Weighted Anderson clusters for the spin-(½, 3/2) Heisenberg ladder with unequal diagonals

Each cell n ∈ ℤ has spins aₙ and bₙ of lengths ½ and 3/2 (ħ = 1), and

H = Σₙ [aₙ·aₙ₊₁ + bₙ·bₙ₊₁ + 0.75 aₙ·bₙ + 0.25 aₙ·bₙ₊₁ − bₙ·aₙ₊₁].

Bound the ground-state energy per cell, e, by sharing each coupling among its copies in a finite cluster, equally and then optimally.

Gaps come from the printed, rounded bounds.

If the translates of K add up to H, then e is at least K's lowest level. All bounds are verified and rounded outwards. On the consecutive sites a₁, b₁, a₂, b₂ (written a₁…b₂), equal shares give

K = a₁·a₂ + b₁·b₂ + (3/8) (a₁·b₁ + a₂·b₂) + (1/4) a₁·b₂ − b₁·a₂.

For total spin 0, with a₁ + b₁ of length 1 or 2, the matrix is [[−149/32, −11√15/32], [−11√15/32, −75/32]]. The sectors of K begin at −(28 + √199)/8 ≈ −5.2633 for total spin 0 (2 multiplets), −4.517 for 1 (4), −3.036 for 2 (4), −0.725 for 3 (3) and 2.5 for 4 (1). So e ≥ −5.264.

On b₁…a₄, equal shares give

K = (1/2) (a₂·a₃ + a₃·a₄ + b₁·b₂ + b₂·b₃) + (3/8) (a₂·b₂ + a₃·b₃) + (1/4) a₂·b₃ − (1/3) (b₁·a₂ + b₂·a₃ + b₃·a₄).

The lowest sectors of K begin at −3.472 for total spin 0 (8 multiplets), −4.011 for 1 (21), −4.4863 for 2 (25) and −3.379 for 3 (20). So e ≥ −4.487.

The lowest multiplet has ⟨a₂·a₃⟩ = −0.344 and ⟨a₃·a₄⟩ = −0.367; ⟨b₁·b₂⟩ = −2.93 and ⟨b₂·b₃⟩ = −2.87; ⟨a₂·b₂⟩ = −0.90 and ⟨a₃·b₃⟩ = −0.97; ⟨b₁·a₂⟩ = 0.736, ⟨b₂·a₃⟩ = 0.703 and ⟨b₃·a₄⟩ = 0.713. To first order, moving part of a positive coupling to a copy with a higher mean, or of a negative coupling to a copy with a lower mean, raises the level, though the joint optimum need not follow this for every copy. Optimizing and rounding gives

K = 0.4 a₂·a₃ + 0.6 a₃·a₄ + 0.5 b₁·b₂ + 0.5 b₂·b₃ + 0.45 a₂·b₂ + 0.3 a₃·b₃ + 0.25 a₂·b₃ + 0.25 b₁·a₂ − b₂·a₃ − 0.25 b₃·a₄.

The lowest sectors of K begin at −3.850 for total spin 0, −4.449 for 1, −4.47002 for 2 and −3.356 for 3. So e ≥ −4.471. This cluster's −4.470 in the table below uses the shares before rounding.

Matrix-product states of bond dimension χ give e ≤ −4.082 (χ = 2), −4.221 (χ = 4), −4.280 (χ = 8), −4.296 (χ = 16), −4.301 (χ = 32) and −4.302 (χ = 48). For 7 of the 11 clusters tried, picked by their results, the table has the lower bound with equal shares, that level's total spin, and the bound with optimized shares. A gap is the distance to −4.302 as a fraction of |e| ≈ 4.302.

cluster | spins | states | equal shares | total spin | gap | optimized | gap | time
a₁…b₂ | 4 | 64 | −5.264 | 0 | 22% | −5.264 | 22% | 0.01 s
b₁…b₃ | 5 | 256 | −4.577 | 3/2 | 6.4% | −4.567 | 6.2% | 0.05 s
b₁…a₄ | 6 | 512 | −4.487 | 2 | 4.3% | −4.470 | 3.9% | 0.05 s
b₁…b₄ | 7 | 2048 | −4.554 | ½ | 5.9% | −4.462 | 3.7% | 0.3 s
a₁…b₄ | 8 | 4096 | −4.583 | 0 | 6.5% | −4.462 | 3.7% | 1 s
a₁…a₅ | 9 | 8192 | −4.515 | ½ | 5.0% | −4.431 | 3.0% | 2 s
b₁…b₅ | 9 | 16384 | −4.447 | 3/2 | 3.4% | −4.387 | 2.0% | 3 s

So −4.387 ≤ e ≤ −4.302. The lower bound comes from the row b₁…b₅, by a separate certificate that is not printed. On b₁…b₄ optimizing gains 0.092. With the rest kept equal, reweighting aₙ·aₙ₊₁ and bₙ·bₙ₊₁ alone recovers 57% of the unrounded gain; aₙ·bₙ alone, 39%; aₙ·bₙ₊₁ alone, 9%; bₙ·aₙ₊₁ alone, 12% (separate gains need not add up).

On b₁…b₅, the rounded shares below, listed from left to right, prove e ≥ −4.388. This cluster's −4.387 in the table above uses the shares before rounding. At the optimum, some state of the lowest level gives all copies of a term one mean. The means are uncertified.

term | copies' means at equal shares | new shares | common mean at the optimum | trial state
aₙ·aₙ₊₁ | −0.38, −0.34, −0.36 | 0.09, 0.44, 0.47 | −0.350 | −0.337
bₙ·bₙ₊₁ | −3.00, −2.64, −2.65, −3.04 | 0.18, 0.4, 0.3, 0.12 | −2.784 | −2.711
aₙ·bₙ | −0.92, −0.88, −0.87, −1.05 | 0.19, 0.24, 0.28, 0.04 | −0.929 | −0.926
aₙ·bₙ₊₁ | 0.69, 0.61, 0.71 | 0.06, 0.19, 0 | 0.682 | 0.654
bₙ·aₙ₊₁ | 0.73, 0.71, 0.72, 0.73 | 0.12, −0.1, −1.11, 0.09 | 0.727 | 0.724

Periodic rings have the uncertified energies per cell −4.4615 for 4 cells (below [−4.387, −4.302]) and −4.0100 for 5 (above).

With coupling J on bₙ·aₙ₊₁, the cluster b₁…a₄ has these rounded best shares. The upper bounds use χ ≤ 16.

J | equal-share bound | shares of aₙ·aₙ₊₁ | bₙ·bₙ₊₁ | aₙ·bₙ | bₙ·aₙ₊₁ | e ≥ | e ≤
−0.25 | −3.958 | 0.45, 0.55 | 0.5, 0.5 | 0.45, 0.3 | 0.25, −0.55, 0.05 | −3.940 | −3.762
−0.5 | −4.132 | 0.4, 0.6 | 0.5, 0.5 | 0.5, 0.25 | 0.3, −0.7, −0.1 | −4.115 | −3.938
−1.5 | −4.848 | 0.4, 0.6 | 0.5, 0.5 | 0.45, 0.3 | 0.25, −1.3, −0.45 | −4.833 | −4.661
−2 | −5.213 | 0.4, 0.6 | 0.5, 0.5 | 0.45, 0.3 | 0.25, −1.6, −0.65 | −5.199 | −5.028